Order of two Bloch levels at X in a rectangular lattice with plane group pm

A particle in the infinite continuum has H = −∇² + V, with

V = −0.4 C₁ + 0.3 C₂ + 0.4 C₃ − 0.4 C₄
C₁ = cos x
C₂ = cos y
C₃ = sin y
C₄ = cos x sin y

The coordinates are the phases bᵢ·r of the cell's reciprocal basis, so ∇² = ∂x² + 2∂y², with energies in units of ħ²b₁²/2m. Reciprocal vectors G = (h, j) have integer entries, and |G|² = h² + 2j².

At Bloch vector k = (1/2, 0), sector A is even under (x, y) → (−x, y). Sector B is odd under (−x, y). Bound their lowest levels, E_A and E_B, and Δ = E_B − E_A.

Bounds are rounded outwards (lower ones down, upper ones up). Percentages and bounds on Δ come from the printed numbers.

Term by term V ≥ −(0.4×1 + 0.3×1 + 0.4×1 + 0.4×1) = −1.5, and subdividing the cell proves V ≥ v = −0.701.

Sector A has symmetrized waves of kinetic energy 0.25, 2.25, 2.25, …, of which nine are needed.

function | kinetic energy t | mean square
f₁ = cos(x/2) | 0.25 | 1/2
f₂ = cos(3x/2) | 2.25 | 1/2
f₃ = cos(x/2) cos y | 2.25 | 1/4
f₄ = cos(x/2) sin y | 2.25 | 1/4
f₅ = cos(3x/2) cos y | 4.25 | 1/4
f₆ = cos(3x/2) sin y | 4.25 | 1/4
f₇ = cos(x/2) cos 2y | 8.25 | 1/4
f₈ = cos(x/2) sin 2y | 8.25 | 1/4
f₉ = cos(3x/2) sin 2y | 10.25 | 1/4

C₁f₁ = (1/2) f₁ + (1/2) f₂
C₂f₁ = f₃
C₃f₁ = f₄
C₄f₁ = (1/2) f₄ + (1/2) f₆
Vf₁ = −0.2 f₁ − 0.2 f₂ + 0.3 f₃ + 0.2 f₄ − 0.2 f₆
C₁f₃ = (1/2) f₃ + (1/2) f₅
C₂f₃ = (1/2) f₁ + (1/2) f₇
C₃f₃ = (1/2) f₈
C₄f₃ = (1/4) f₈ + (1/4) f₉
Vf₃ = 0.15 f₁ − 0.2 f₃ − 0.2 f₅ + 0.15 f₇ + 0.1 f₈ − 0.1 f₉

So f₁ has energy θ = 0.25 − 0.2 = 0.05, and squared couplings (after normalization) w₂ = 0.2² = 0.04, w₃ = 0.3²/2 = 0.045, w₄ = 0.2²/2 = 0.02 and w₆ = 0.2²/2 = 0.02. Orthogonal to f₁ and f₃, H ≥ t + v ≥ 2.25 − 0.701 = 1.549. So E = −0.016 is a lower bound if the Schur complement of H − E on f₁ and f₃ is nonnegative. Each other function lowers that by at most the product of its couplings over t + v − E, which leaves 1/2 × [[a, b], [b, c]], with
a = 0.066 − 0.06/1.565 − 0.02/3.565 ≥ 0.02205
c = 1.033 − 0.02/3.565 − 0.01625/7.565 − 0.005/9.565 ≥ 1.02471
b = 0.15
As a > 0 and ac ≥ b², E_A ≥ −0.016. From above, f₁ + u f₃ has energy (0.05 + 0.3 u + 1.025 u²)/(1 + 0.5 u²), and u = −0.15 gives E_A ≤ 0.0278.

Sector B starts at t = 0.25, 2.25, 2.25, …, of which eight are needed.

function | t | mean square
g₁ = sin(x/2) | 0.25 | 1/2
g₂ = sin(3x/2) | 2.25 | 1/2
g₃ = sin(x/2) sin y | 2.25 | 1/4
g₄ = sin(x/2) cos y | 2.25 | 1/4
g₅ = sin(3x/2) sin y | 4.25 | 1/4
g₆ = sin(x/2) sin 2y | 8.25 | 1/4
g₇ = sin(x/2) cos 2y | 8.25 | 1/4
g₈ = sin(3x/2) cos 2y | 10.25 | 1/4

C₁g₁ = −(1/2) g₁ + (1/2) g₂
C₂g₁ = g₄
C₃g₁ = g₃
C₄g₁ = −(1/2) g₃ + (1/2) g₅
Vg₁ = 0.2 g₁ − 0.2 g₂ + 0.6 g₃ + 0.3 g₄ − 0.2 g₅
C₁g₃ = −(1/2) g₃ + (1/2) g₅
C₂g₃ = (1/2) g₆
C₃g₃ = (1/2) g₁ − (1/2) g₇
C₄g₃ = −(1/4) g₁ + (1/4) g₂ + (1/4) g₇ − (1/4) g₈
Vg₃ = 0.3 g₁ − 0.1 g₂ + 0.2 g₃ − 0.2 g₅ + 0.15 g₆ − 0.3 g₇ + 0.1 g₈

Here θ = 0.25 + 0.2 = 0.45, and w₂ = 0.2² = 0.04, w₃ = 0.6²/2 = 0.18, w₄ = 0.3²/2 = 0.045 and w₅ = 0.2²/2 = 0.02. Keeping g₁ and g₃, with E = 0.302 below 2.25 − 0.701:
a = 0.148 − 0.085/1.247 − 0.02/3.247 ≥ 0.0736
c = 1.074 − 0.01/1.247 − 0.02/3.247 − 0.05625/7.247 − 0.005/9.247 ≥ 1.0515
|b| = |0.3 − 0.02/1.247 − 0.02/3.247| ≤ 0.2779
As a > 0 and ac ≥ b², E_B ≥ 0.302. From above, g₁ + u g₃ has energy (0.45 + 0.6 u + 1.225 u²)/(1 + 0.5 u²), and u = −0.29 gives E_B ≤ 0.364.

So far 0.2742 ≤ Δ ≤ 0.38, which already puts A lower. Now let P project on a sector's n functions of least kinetic energy, listed above or not. Ritz's upper bound ignores the rest. Schur's lower bound keeps the couplings to them, but lowers V to −0.701 among them. Aronszajn's lowers W = V + 0.701 ≥ 0 to WP(PWP)⁻¹PW, and also bounds the second level, which Temple's inequality needs.

sector | n | Ritz (upper) | Schur | Aronszajn | Temple | (upper − best lower)/splitting | time
A | 1 | 0.050 | −0.023 | −0.014 | −0.034 | 20% | 3 ms
A | 4 | 0.0021 | −0.0016 | −0.0015 | −0.0047 | 1.1% | 3 ms
A | 11 | −0.000946 | −0.000978 | −0.000978 | −0.001099 | 0.0098% | 3 ms
A | 25 | −0.00097571 | −0.00097572 | −0.00097572 | −0.00097574 | 3.1×10⁻⁶% | 5 ms
B | 1 | 0.45 | 0.24 | 0.27 | 0.19 | 55% | 3 ms
B | 4 | 0.3286 | 0.3254 | 0.3255 | 0.3212 | 0.95% | 3 ms
B | 11 | 0.325973 | 0.325904 | 0.325905 | 0.325623 | 0.021% | 3 ms
B | 25 | 0.32590926 | 0.32590925 | 0.32590925 | 0.32590921 | 3.1×10⁻⁶% | 4 ms

Hence 0.32688496 ≤ Δ ≤ 0.32688498, and A is lower. Among all the levels at this k (uncertified), E_A is band 1 and E_B is band 2.

First-order perturbation theory gives Δ = 0.4. Second order gives 0.05 − 0.105/2 − 0.02/4 ≈ −0.0075 for A, which is provably too low, by about 2.0% of |Δ|. For B it gives 0.45 − 0.265/2 − 0.02/4 ≈ 0.3125, which is provably too low, by about 4.1% of |Δ|.

Against E_A ≈ −0.00097572, at n = 11 the Ritz value, −0.00094671, is 0.00002901 too high and the Schur bound, −0.00097786, is 0.00000214 too low. The omitted part of the state has mean kinetic energy 10.3 and mean potential −0.003 (uncertified), where the bound assumes −0.701. Giving every omitted function the least of their kinetic energies, 10.25, makes the Schur bound −0.00097807, which multiplies its error by 1.1. Using the floor −1.5 instead makes the Schur bound −0.00098069, which multiplies its error by 2.3.